Combining N-representability conditions on a budget: 7 electrons in 7 orbitals of Cr(SH)₄⁻ with its Cr–S8 bond stretched to 5.65 Å

Cr(SH)₄⁻, tetrahedral at the metal, with its Cr–S8 bond stretched from 2.34 to 5.65 Å. Bond lengths in Å: S6–H7 1.34. We keep 7 electrons in 7 localized ROHF/def2-SVP orbitals of the quartet, and freeze the other 86. Filled in the mean field: 1 = σ(S6–H7), 2 = d(Cr). Half filled: 3 = pz(S6), 4 = p(S8), 5 = s(Cr). Empty: 6 = d′(Cr), 7 = σ*(S6–H7).

H = Σ h_pq E_pq + ½ Σ (pq|rs)(E_pq E_rs − δ_qr E_ps), where E_pq = a_p†a_q + b_p†b_q, and a and b annihilate up and down electrons. Our bounds are for this finite model, defined by these rounded integrals, with h_pq = h_qp, (pq|rs) = (qp|rs) = (rs|pq) and all others zero. Repulsion integrals under 2 were replaced by their mean field. All energies are in millihartree.
h11 = −2293, h22 = −2040, h33 = −1840, h44 = −881, h55 = −1163, h66 = −1909, h77 = −1469, h12 = −15, h15 = 29, h17 = −64, h25 = 31, h27 = 17, h36 = 9, h45 = 6, h57 = 100
(11|11) = 637, (11|22) = 201, (11|33) = 397, (11|44) = 70, (11|55) = 172, (11|66) = 198, (11|77) = 511, (22|22) = 763, (22|33) = 219, (22|44) = 95, (22|55) = 271, (22|66) = 683, (22|77) = 217, (33|33) = 469, (33|44) = 78, (33|55) = 184, (33|66) = 217, (33|77) = 359, (44|44) = 480, (44|55) = 110, (44|66) = 95, (44|77) = 75, (55|55) = 229, (55|66) = 262, (55|77) = 180, (66|66) = 726, (66|77) = 213, (77|77) = 468
(13|13) = 27, (15|15) = 6, (17|17) = 117, (25|25) = 5, (26|26) = 31, (27|27) = 5, (35|35) = 3, (36|36) = 3, (37|37) = 17, (56|56) = 3, (57|57) = 20
(11|12) = −4, (11|15) = 13, (11|17) = −42, (11|25) = −9, (11|27) = 14, (11|36) = 15, (11|57) = −74, (22|12) = −5, (22|15) = −9, (22|17) = 17, (22|27) = −41, (22|36) = −17, (22|45) = −2, (22|57) = 25, (33|12) = 3, (33|15) = −13, (33|17) = 65, (33|25) = −10, (33|27) = 7, (33|36) = 19, (33|57) = −39, (44|15) = −3, (44|17) = 4, (44|45) = 8, (44|47) = 2, (44|57) = 9, (55|15) = −7, (55|17) = 10, (55|25) = −3, (55|27) = −5, (55|36) = −3, (55|45) = −2, (55|57) = 15, (66|12) = −4, (66|15) = −8, (66|17) = 16, (66|27) = −34, (66|36) = −18, (66|45) = −2, (66|57) = 25, (77|12) = −3, (77|15) = 13, (77|17) = −53, (77|25) = −8, (77|27) = 11, (77|36) = 12, (77|57) = −62
(12|17) = 5, (13|16) = 2, (13|35) = −4, (13|37) = 18, (15|17) = −25, (15|57) = −4, (16|37) = 2, (17|27) = −3, (17|36) = 4, (17|57) = 14, (25|57) = 2, (27|36) = 2, (27|57) = −5, (35|37) = −4, (36|57) = −4

What is the best lower bound on the energy E of the lowest quartet that we can find, if the conditions that we add to P, Q and G may cost 2500 in all? The variational 2-RDM (two-electron reduced density matrix) lower bound, or bootstrap, is a semidefinite program. Its unknowns are the one- and two-body moments (expectation values), and it minimizes ⟨H⟩ under conditions that the true state meets. The moments that it finds, the minimizer, need not be those of any state. They can be taken real, and averaged over spin rotations and the changes of orbitals' signs that leave H unchanged. For an open shell, averaging over rotations makes the program smaller but the bound weaker. We start with the sum rules ⟨N⟩ = 7, ⟨E_pq N⟩ = 7⟨E_pq⟩ and ⟨S²⟩ = 15/4, and with ⟨O†O⟩ ≥ 0 for every O that removes two electrons (the P condition), adds two (Q) or moves one (G).

For orbital 1, say, α1 = a1†a1, β1 = b1†b1, α1′ = 1 − α1, n1 = E11, q1 = n1 − 1, S1 is its spin, and s1 and d1 project on single and double occupation. A configuration lists the number of electrons in each orbital. The upper bound comes from a truncated configuration-interaction (CI) trial state, here CISD (up to two electrons moved from 2121010), at −7668.991. Its main configurations, with their weights rounded down, are 2121010 98.0%, 0121012 0.62%, 1121011 0.50%, 2111020 0.42%, 1221010 0.13%, 0121111 0.09%. We build several such states with the help of full CI, which is affordable here, and pick one with a small error. Full CI also guides the search, by showing how much is left to gain. Numbers are computed in floating point unless they are called proved. Proved bounds are rounded outwards. Unproved energies and gains can be off by 1 in their last digit, as we round them so that they add up. Working uses the printed numbers, an expectation value given without working uses the unrounded moments, and a 0 may be a small number rounded.

P, Q and G give −7670.155, which leaves a gap of 1.164. We show a few of the moments, rounded, in units of 10⁻⁴. We mostly pick ones that differ a lot from the trial state's, or that a test below depends on.
moment | meaning | trial state | minimizer
d7 | σ*(S6–H7) doubly occupied | 65 | 77
q2 | excess electrons in d(Cr) | 8 | 181
s2 | d(Cr) singly occupied | 9979 | 9796
S1·S4 | spin correlation of σ(S6–H7) and p(S8) | 3 | 42
S4·S7 | spin correlation of p(S8) and σ*(S6–H7) | 2 | 47
E63 | an electron from pz(S6) to d′(Cr) | −643 | −801
E71² | a pair from σ(S6–H7) to σ*(S6–H7) | −1568 | −1634
Against the trial state, the minimizer changes the terms of H that move no electrons by +2.44. Among the others, it saves most on moving an electron from pz(S6) to d′(Cr) (−0.81), then a pair from σ(S6–H7) to σ*(S6–H7) (−0.77), then a pair from pz(S6) to σ*(S6–H7) (−0.36).

Erdahl's T1 condition is ⟨O†O + OO†⟩ ≥ 0 for any sum O of products of three annihilators. The three-body terms cancel. T2 is like T1, but for products of a creator followed by two annihilators. The negative eigenvalues of the whole T1 matrix, over spin orbitals, add up to −936 in those units, with most weight on products of the orbitals 137 (13%), 147 (11%), 167 (10%) and 127 (6%). Those of T2 add up to −2876, led by 1†16 (4%), 1†14 (4%), 6†17 (4%) and 7†47 (4%).

To find the numbered tests, we scan thousands of simple inequalities at the minimizer, and pick a few that it breaks, favouring short ones with a large estimated gain.

(1) X = β1′ + β4 + α7 − α1′ − β7 takes integer values, so X(X − 1) ≥ 0.
⟨½X(X − 1)⟩ = ⟨α1′ + β7 − α1′β1′ − α1′β4 + β1′β4 − α1′α7 + β1′α7 + α1′β7 − β1′β7 + β4α7 − β4β7 − α7β7⟩ = 116 + 109 − 80 − 73 + 45 − 101 + 76 + 76 − 101 + 38 − 69 − 77 = −41, which is impossible. The trial state gives 11.9.

(2) The spin of p(S8) can couple to σ*(S6–H7) only while that holds one electron, and S4·S7 is −¾ in a singlet and ¼ in a triplet. So S4·S7 ≤ ¼ s7.
⟨¼ s7 − S4·S7⟩ = ¼(64) − 47 = −31, which is impossible. The trial state gives 14.6.

(3) W = 3 S1·S7 − 2 S4·S7 vanishes unless σ*(S6–H7) has an unpaired electron. If only orbital 1 has one too, W ≥ −9/4, and if only 4 has, W ≥ −½. If both have, W is ¼ in the quartet and −¼ ± ½√19 in the doublets. So, rounding down, W ≥ −(5/2) s7.
⟨(5/2) s7 + 3 S1·S7 − 2 S4·S7⟩ = (5/2)(64) + 3(−39) − 2(47) = −51, which is impossible. The trial state gives 48.

(4) This tests the spins and occupations of σ(S6–H7), p(S8) and σ*(S6–H7) with the T2 operators u = a4†a1a7, v = b4†a1b7 and w = b4†b1a7, writing (u,v) for ⟨u†v + vu†⟩.
(u,u) = ⟨α1α4′α7 + α1′α4α7′⟩ = ⟨α7 + α1′α4 − α1′α7 − α4α7⟩ = 109 + 45 − 101 − 69 = −16, which is already impossible
(v,v) = ⟨α1β4′β7 + α1′β4β7′⟩ = ⟨β7 + α1′β4 − α1′β7 − β4β7⟩ = 109 + 73 − 76 − 69 = 37
(w,w) = ⟨β1β4′α7 + β1′β4α7′⟩ = ⟨α7 + β1′β4 − β1′α7 − β4α7⟩ = 109 + 45 − 76 − 38 = 40
(u,v) = ⟨a4†b7†b4a7⟩ = −31
(u,w) = ⟨a1†b4†b1a4⟩ = −28
(v,w) = ⟨−a1†b7†b1a7⟩ = −26
For O = 2u + v + w, (O,O) = 4(−16) + 37 + 40 + 4(−31) + 4(−28) + 2(−26) = −275, which is impossible. The trial state gives 35.

Braces limit O to some orbitals. Three sets in braces give the orbitals for each of O's three factors. Doublet or quartet limits O to that spin. We can ask that a few orbitals have a positive reduced density matrix, with only the electron numbers and spins that the other orbitals can complete. Its higher moments are new unknowns, shared with any other condition on those orbitals.
A condition's cost is its number of Lagrange multipliers: one for an equation or inequality, and r(r + 1)/2 for each spin block with r rows, which makes 3724 for P, Q and G. Its least eigenvalue is that of its matrix at the current minimizer, in the moments' units, with a row for each distinct product of operators. Its gain is the rise in the bound when we add it and solve again. A density matrix has a row for each allowed state. Higher moments are chosen to make the least eigenvalue as large as possible, even where kept conditions share them.
These are the candidates, each tried on its own. Some come from the tests. The others are of types drawn at random, with any orbitals picked from many choices for a large estimated gain, at this minimizer or at the one with another candidate added.
condition | cost | least eigenvalue | gain
(a) density matrix of {1,4,7} | 103 | −5.3 | 0.099
(b) T1 on {7}{1,2,3}{1,4,5,6} | 342 | −51 | 0.404
(c) T2 on {1,4,7} | 423 | −52 | 0.092
(d) T2 on {1,6,7} | 423 | −39 | 0.049
(e) quartet T1 | 630 | −16 | 0.152
(f) quartet T2 on {3,5,6,7}†{1,3,5,7}{2,3,5,7} | 820 | −3.6 | 0.033
(g) quartet T2 on {1,2,5,7}†{1,3,5,7}{2,3,5,7} | 820 | −7.1 | 0.062
(h) T1 on {1,3,4,5,7} | 875 | −53 | 0.324

Do the gains add? We try some pairs.
conditions | cost | sum of their gains | gain together
(a) and (c) | 526 | 0.191 | 0.099
(a) and (d) | 526 | 0.148 | 0.150
(b) and (c) | 765 | 0.496 | 0.406
(b) and (d) | 765 | 0.453 | 0.408
(b) and (e) | 972 | 0.556 | 0.516
(b) and (h) | 1217 | 0.728 | 0.499
(c) and (d) | 846 | 0.141 | 0.143
(c) and (h) | 1298 | 0.416 | 0.328
(d) and (e) | 1053 | 0.201 | 0.197
(d) and (g) | 1243 | 0.111 | 0.113
(e) and (h) | 1505 | 0.476 | 0.486
(f) and (g) | 1640 | 0.095 | 0.070
Of these pairs, (b) and (h) overlap most, by 0.229. (e) and (h) help each other most, by 0.010.

These are all the combinations that fit the budget and leave no room for another candidate.
conditions | cost | sum of their gains | gain together
(a), (b), (c), (d) and (e) | 1921 | 0.796 | 0.534
(a), (b), (c), (d) and (f) | 2111 | 0.677 | 0.494
(a), (b), (c), (d) and (g) | 2111 | 0.706 | 0.459
(a), (b), (c), (d) and (h) | 2166 | 0.968 | 0.508
(a), (b), (c), (e) and (f) | 2318 | 0.780 | 0.583
(a), (b), (c), (e) and (g) | 2318 | 0.809 | 0.549
(a), (b), (c), (e) and (h) | 2373 | 1.071 | 0.602
(a), (b), (d), (e) and (f) | 2318 | 0.737 | 0.588
(a), (b), (d), (e) and (g) | 2318 | 0.766 | 0.552
(a), (b), (d), (e) and (h) | 2373 | 1.028 | 0.603
(a), (b), (f) and (g) | 2085 | 0.598 | 0.502
(a), (b), (f) and (h) | 2140 | 0.860 | 0.570
(a), (b), (g) and (h) | 2140 | 0.889 | 0.536
(a), (c), (d), (e) and (f) | 2399 | 0.425 | 0.318
(a), (c), (d), (e) and (g) | 2399 | 0.454 | 0.308
(a), (c), (d), (e) and (h) | 2454 | 0.716 | 0.545
(a), (c), (f) and (g) | 2166 | 0.286 | 0.175
(a), (c), (f) and (h) | 2221 | 0.548 | 0.385
(a), (c), (g) and (h) | 2221 | 0.577 | 0.387
(a), (d), (f) and (g) | 2166 | 0.243 | 0.234
(a), (d), (f) and (h) | 2221 | 0.505 | 0.449
(a), (d), (g) and (h) | 2221 | 0.534 | 0.445
(a), (e), (f) and (g) | 2373 | 0.346 | 0.271
(a), (e), (f) and (h) | 2428 | 0.608 | 0.527
(a), (e), (g) and (h) | 2428 | 0.637 | 0.501
(b), (c), (f) and (g) | 2405 | 0.591 | 0.497
(b), (c), (f) and (h) | 2460 | 0.853 | 0.566
(b), (c), (g) and (h) | 2460 | 0.882 | 0.532
(b), (d), (f) and (g) | 2405 | 0.548 | 0.501
(b), (d), (f) and (h) | 2460 | 0.810 | 0.568
(b), (d), (g) and (h) | 2460 | 0.839 | 0.531
(c), (d), (f) and (g) | 2486 | 0.236 | 0.227
We keep (a), (b), (d), (e) and (h). Adding up the separate gains would have chosen (a), (b), (c), (e) and (h), and lost 0.001.

The gap is now 0.561. What is still wrong with the minimizer?
moment | meaning | trial state | minimizer
q2 | excess electrons in d(Cr) | 8 | 35
s2 | d(Cr) singly occupied | 9979 | 9947
S3·S4 | spin correlation of pz(S6) and p(S8) | 11 | 19
S6·S7 | spin correlation of d′(Cr) and σ*(S6–H7) | 2 | 6
E63 | an electron from pz(S6) to d′(Cr) | −643 | −734
Against the trial state, the minimizer changes the terms of H that move no electrons by +1.22. Among the others, it saves most on moving an electron from pz(S6) to d′(Cr) (−0.43), then an electron from d(Cr) to σ*(S6–H7) (−0.40), then a pair from σ(S6–H7) to σ*(S6–H7) (−0.21).

The negative eigenvalues of T1 add up to −337, led by 127 (9%), 167 (8%), 247 (7%) and 147 (6%). Those of T2 add up to −1144, led by 2†17 (4%), 3†17 (4%), 7†27 (3%) and 2†24 (3%).

(5) Let T = S2 + S3 + S6, the spin of d(Cr), pz(S6) and d′(Cr), and R = S − T. They must couple to spin 3/2, so T·S = ½(S² + T² − R²) is 0 if T² = 0, and otherwise has these ranges: T² = ¾, −¾ to 5/4; T² = 2, −3/2 to 5/2; T² = 15/4, −9/4 to 15/4. So 1 + 2 T² − 2 T·S ≥ 0.
⟨T·R⟩ = ⟨S1·S2 + S2·S4 + S2·S5 + S2·S7 + S1·S3 + S3·S4 + S3·S5 + S3·S7 + S1·S6 + S4·S6 + S5·S6 + S6·S7⟩ = 0 + 2488 + 4 + 4 + 1 + 19 + 2 + 2 + 5 + 2480 + 5 + 6 = 5016
With T·S = T² + T·R, ⟨1 + 2 T² − 2 T·S⟩ = ⟨1 − 2 T·R⟩ = 10000 − 2(5016) = −32, which is impossible. The trial state gives 0.5.

(6) While d(Cr) holds one electron, the other orbitals have spin 1 or 2, to make 3/2 in all. Then S2·S = ½(S² + S2² − (S − S2)²) is 5/4 or −¾. So S2·S ≤ (5/4) s2.
⟨S2·S⟩ = ⟨¾ s2 + S1·S2 + S2·S3 + S2·S4 + S2·S5 + S2·S6 + S2·S7⟩ = ¾(9947) + 0 + 13 + 2488 + 4 + 2474 + 4 ≈ 12443
⟨(5/4) s2 − S2·S⟩ = (5/4)(9947) − 12443 = −9.25, which is impossible. The trial state gives 0.1.

T2′ extends T2 by letting each of its two squares add its own single annihilators, on any of the same orbitals, to O.
Leaving out each addition in turn would lose 0.004, 0.058, 0.001, 0.095 and 0.069. For comparison, P, Q and G would leave 0.233 with all of T1 at a cost of 6958, or 0.078 with all of T2′ at a cost of 74781.

For the member of the multiplet with Sz = S, which S₊ annihilates, instead of the average over rotations, P, Q and G alone would cost 10675 and leave an energy gap of 0.212.

For the conditions that we kept, the Lagrange multipliers write H as a constant plus terms with nonnegative expectation values (a sum-of-squares certificate, too long to print). Rounding them and the trial state, checking in exact arithmetic and rounding the result outwards proves −7669.552 ≤ E ≤ −7668.990.
Evaluating the certificate in the trial state shows where the remaining gap is, rounded so as to add up: 0.040 in P, 0.072 in Q, 0.272 in G, 0.003 in the density matrix of {1,4,7}, 0.033 in T1 on {7}{1,2,3}{1,4,5,6}, 0.002 in T2 on {1,6,7}, 0.035 in quartet T1 and 0.104 in T1 on {1,3,4,5,7}. Full CI gives −7669.053, so 0.062 of the gap is the trial state's own error.